The magnetization curve of the spin-1 XXZ bond-alternating chain with biquadratic exchange

Each cell n ∈ ℤ has spins aₙ and bₙ of length 1 (ħ = 1), and

H = H₀ − h Sᶻ_total, with H₀ = Σₙ [aˣₙbˣₙ + aʸₙbʸₙ + 3 aᶻₙbᶻₙ + 0.25 (bˣₙaˣₙ₊₁ + bʸₙaʸₙ₊₁) + 0.75 bᶻₙaᶻₙ₊₁ + 0.5 (aₙ·bₙ)²].

Bound M, the ground state's Sᶻ per cell, for h ≥ 0.

Bounds on energies, M and h are rounded outwards (lower ones down, upper ones up). Widths come from the printed bounds.

Let e(h) be the ground-state energy per cell. At h = 2.4, the translates of

K = 0.5 (aˣ₁bˣ₁ + aʸ₁bʸ₁) + 0.5 (aˣ₂bˣ₂ + aʸ₂bʸ₂) + 1.5 aᶻ₁bᶻ₁ + 1.5 aᶻ₂bᶻ₂ + 0.25 (bˣ₁aˣ₂ + bʸ₁aʸ₂) + 0.75 bᶻ₁aᶻ₂ + 0.25 (a₁·b₁)² + 0.25 (a₂·b₂)² − 1.05 aᶻ₁ − 1.35 aᶻ₂ − 1.35 bᶻ₁ − 1.05 bᶻ₂

add up to H. The lowest sectors of K begin at −2.959 for total Sᶻ = 0 (19 states), −2.939 for 1 (16), −2.804 for 2 (10) and −1.960 for 3 (4). So e(2.4) ≥ −2.959.

Below, L ≤ e comes in the same way from clusters of up to six spins, with the best added operator that cancels between translates. These are separate certificates, which are not printed, and L(2.4) = −2.898 improves on the bound from K. A matrix-product state with ⟨H₀⟩ ≤ ε and magnetization m (both rounded safely) gives e ≤ U = ε − hm, rounded up. Reversing all spins shows that M ≥ 0 for h > 0. A ground state at h is a trial state at h′, so (h′ − h)M ≤ U(h) − L(h′), and the best h′ on each side gives the last column. A cluster certificate proves M = 2 for h > 5.001.

h | ε | m | U | L | proved M
0 | −2.8836 | 0 | −2.8836 | −2.898 | within ±0.0060
0.4 | −2.8836 | 0 | −2.8836 | −2.898 | 0 to 0.0072
0.8 | −2.8836 | 0 | −2.8836 | −2.898 | 0 to 0.0090
1.2 | −2.8836 | 0 | −2.8836 | −2.898 | 0 to 0.012
1.6 | −2.8836 | 0 | −2.8836 | −2.898 | 0 to 0.018
2 | −2.8836 | 0 | −2.8836 | −2.898 | 0 to 0.036
2.4 | −2.8836 | 0 | −2.8836 | −2.898 | 0 to 0.66
2.8 | −0.34579 | 1 | −3.14579 | −3.14652 | 0.61 to 1.01
3.2 | −0.34579 | 1 | −3.54579 | −3.54645 | 0.9981 to 1.0010
3.6 | −0.34579 | 1 | −3.94579 | −3.94645 | 0.9990 to 1.0020
4 | −0.34579 | 1 | −4.34579 | −4.34658 | 0.99 to 1.24
4.4 | 1.1066 | 1.3457 | −4.8144 | −4.839 | 1.16 to 1.51
4.8 | 2.3341 | 1.6119 | −5.403 | −5.417 | 1.41 to 1.87
5.2 | 4.25 | 2 | −6.15 | −6.15 | 2

The trial energy −2.8836 exceeds L(2.4) by at most 0.0144, so M ≤ 0.0144/(2.4 − h) below 2.4. For 0 < h ≤ 1.8, this keeps M within 0 to 0.024. The trial state at h = 0 has, averaged over n, ⟨aˣₙbˣₙ + aʸₙbʸₙ⟩ = −0.153, ⟨aᶻₙbᶻₙ⟩ = −0.987, ⟨bˣₙaˣₙ₊₁ + bʸₙaʸₙ₊₁⟩ = −0.089, ⟨bᶻₙaᶻₙ₊₁⟩ = −0.889 and ⟨(aₙ·bₙ)²⟩ = 1.840.

The trial energy −0.34579 − h exceeds L(2.8) by at most 0.00073 and L(4) by at most 0.00079, so 1 − 0.00073/(h − 2.8) ≤ M ≤ 1 + 0.00079/(4 − h) in between. For 3.1 ≤ h ≤ 3.7, this keeps M within 0.9975 to 1.0027, where 1 is 1/2 of saturation. The trial state at h = 2.8 has, averaged over n, ⟨aᶻₙ⟩ = 0.500, ⟨bᶻₙ⟩ = 0.500, ⟨aˣₙbˣₙ + aʸₙbʸₙ⟩ = −0.977, ⟨aᶻₙbᶻₙ⟩ = 0.002, ⟨bˣₙaˣₙ₊₁ + bʸₙaʸₙ₊₁⟩ = −0.192, ⟨bᶻₙaᶻₙ₊₁⟩ = 0.220 and ⟨(aₙ·bₙ)²⟩ = 1.017.

At h = 1.2, the rows 0 and 2.4 give (−2.898 + 2.8836)/1.2 ≤ M ≤ (−2.8836 + 2.898)/1.2. That interval depends on the cluster (a run of sites in the order a₁, b₁, a₂, …) as follows. The row a₁…b₂ beats the −2.959 of K on the same cluster, because K has only simple weights and no other added operator.

best of up to three clusters of each length, by the sum of both L | L(0) | L(2.4) | M(1.2) | width, as a part of saturation | time
a₁b₁a₂ | −2.951 | −3.08 | 0 to 0.17 | 8.5% | 0.09 s
a₁…b₂ | −2.936 | −2.943 | 0 to 0.050 | 2.5% | 0.1 s
a₁…a₃ | −2.899 | −2.899 | 0 to 0.013 | 0.65% | 0.4 s
first table (up to 6 spins) | −2.898 | −2.898 | 0 to 0.012 | 0.60% | 3 s

The rounded table can't prove an exactly flat plateau, but it limits how wide one can be. A state of magnetization M has ⟨H₀⟩ ≥ L + hM for every row of the first table. To be a ground state it must lie at or below every trial energy, which is possible only between the fields listed here for chosen values of M.

M | ⟨H₀⟩ ≥ | lowest h | highest h
0 | −2.898 | 0 | (−0.34579 + 2.898)/1 ≤ 2.56
1 | −0.34645 | (−0.34645 + 2.8836)/1 ≥ 2.53 | (1.1066 + 0.34645)/(1.3457 − 1) ≤ 4.21